A one-dimensional complex A₅B with contact forces

The real line holds five bosons A of mass 3 and charge −1 and one particle B of mass 2 and charge 6. H = Σpᵢ²/2mᵢ + Σgᵢⱼδ(xᵢ − xⱼ) over 15 pairs (ħ = 1), with the charges' products g(AA) = 1 and g(AB) = −6. Is A₅B stable, and where is the bottom E of its spectrum?

Decimal bounds are rounded outwards (lower ones down, upper ones up). Percentages come from the printed bounds.

A pair of reduced mass μ has the cusp exp(−κ|x|), with κ = −μg: κ(AA) = −1 × 3/2 = −3/2 and κ(AB) = 6 × 6/5 = 36/5. So AB is bound at −½ × 36/5 × 6 = −108/5.

Hall–Post: the internal kinetic energy is the sum of the pairs' relative ones with weights (mᵢ + mⱼ)/17, and each weight divides that pair's energy. Dropping the AA repulsion leaves E ≥ −5 × (108/5)/(5/17) = −1836/5 = −367.2000.

Barta: E is at least the least Hψ/ψ of any positive ψ. The product ψ of the 15 cusps cancels every δ, and decays in each gap at the rate a = Σκ of the pairs spanning it. With vᵢ = −∂ᵢ ln ψ/mᵢ, the three orderings up to reflection have
ordering | a | v | Hψ/ψ = −Σ½mv² | probability
AAAAAB | 6/5, 27/5, 63/5, 114/5, 36 | −2/5, −7/5, −12/5, −17/5, −22/5, 18 | −6/25 − 147/50 − 216/25 − 867/50 − 726/25 − 324 = −1911/5 | 3/473
AAAABA | 6/5, 27/5, 63/5, 114/5, 6/5 | −2/5, −7/5, −12/5, −17/5, 54/5, 2/5 | −6/25 − 147/50 − 216/25 − 867/50 − 2916/25 − 6/25 = −3651/25 | 90/473
AAABAA | 6/5, 27/5, 63/5, 27/5, 6/5 | −2/5, −7/5, −12/5, 18/5, 7/5, 2/5 | −6/25 − 147/50 − 216/25 − 324/25 − 147/50 − 6/25 = −699/25 | 380/473
The least value, in AAAAAB, proves E ≥ −1911/5 = −382.2000. The probabilities go as 1/Πa, and averaging gives E ≤ −2265/43 ≤ −52.6744.

The v need not be a gradient. Squaring ∂ᵢ + mᵢvᵢ proves E ≥ −max Σ½mv² whenever the separation speeds of two neighbours, before and after their exchange, add up to at least −2g: −2 for AA and 12 for AB. The optimum rounds to this, with v reversed and negated in mirror images.
ordering | v | Σ½mv²
AAAAAB | 0, −0.03, −1.03, −2.03, −3.03, 9.19 | 106.0015
AAAABA | −0.7, −1.7, −2.7, −3.7, 5.4, 5.18 | 105.9486
AAABAA | −2.2, −3.2, −4.2, 1.8, 4.7, 3.7 | 105.99
In AAABAA, for instance, AA has 2 × (−1) = −2, AB has 6 + 6 = 12 with AABAAA and BA has 2.9 + 9.1 = 12 with AAAABA. Hence E ≥ −106.0015.

For an upper bound, let the rate in a gap depend freely on the two groups that it separates: a = 7.3 for A–A₄B, 24.9 for B–A₅, 14.4 for A₂–A₃B, 23.3 for AB–A₄ and 20 for A₃–A₂B.
ordering | probability | v | Σ½mv² | contacts Σga
AAAAAB | 0.1007 | −73/30, −71/30, −28/15, −1.1, −8/15, 12.45 | 179.8 | 7.3 + 14.4 + 20 + 23.3 − 149.4 = −84.4
AAAABA | 0.3435 | −73/30, −71/30, −28/15, −1.1, 8, 73/30 | 97.21 | 7.3 + 14.4 + 20 − 139.8 − 43.8 = −141.9
AAABAA | 0.5558 | −73/30, −71/30, −28/15, 2.8, 71/30, 73/30 | 47.63 | 7.3 + 14.4 − 120 − 86.4 + 7.3 = −177.4
The unrounded entries give E ≤ −77.8735, and sums of 3, 8 and 24 such functions, which lack in–out correlation between identical particles, give −78.7276, −79.5189 and −79.9198 (1.1 s).

Against E ≤ −79.9198, relative gaps are 359% for Hall–Post, 378% for Barta and 33% for the unrounded v, whose bound is −105.9791 (10 ms). Dropping the AA repulsion lowers that to −141.144.

The same bound on the fragments gives thresholds of at least −87.3415 for A + A₄B, at least −66.7283 for A₂ + A₃B, at least −44.5841 for A₃ + A₂B, −108/5 for AB + A₄ and 0 for B + A₅. The upper bound is not below the value for A + A₄B, so stability is left open.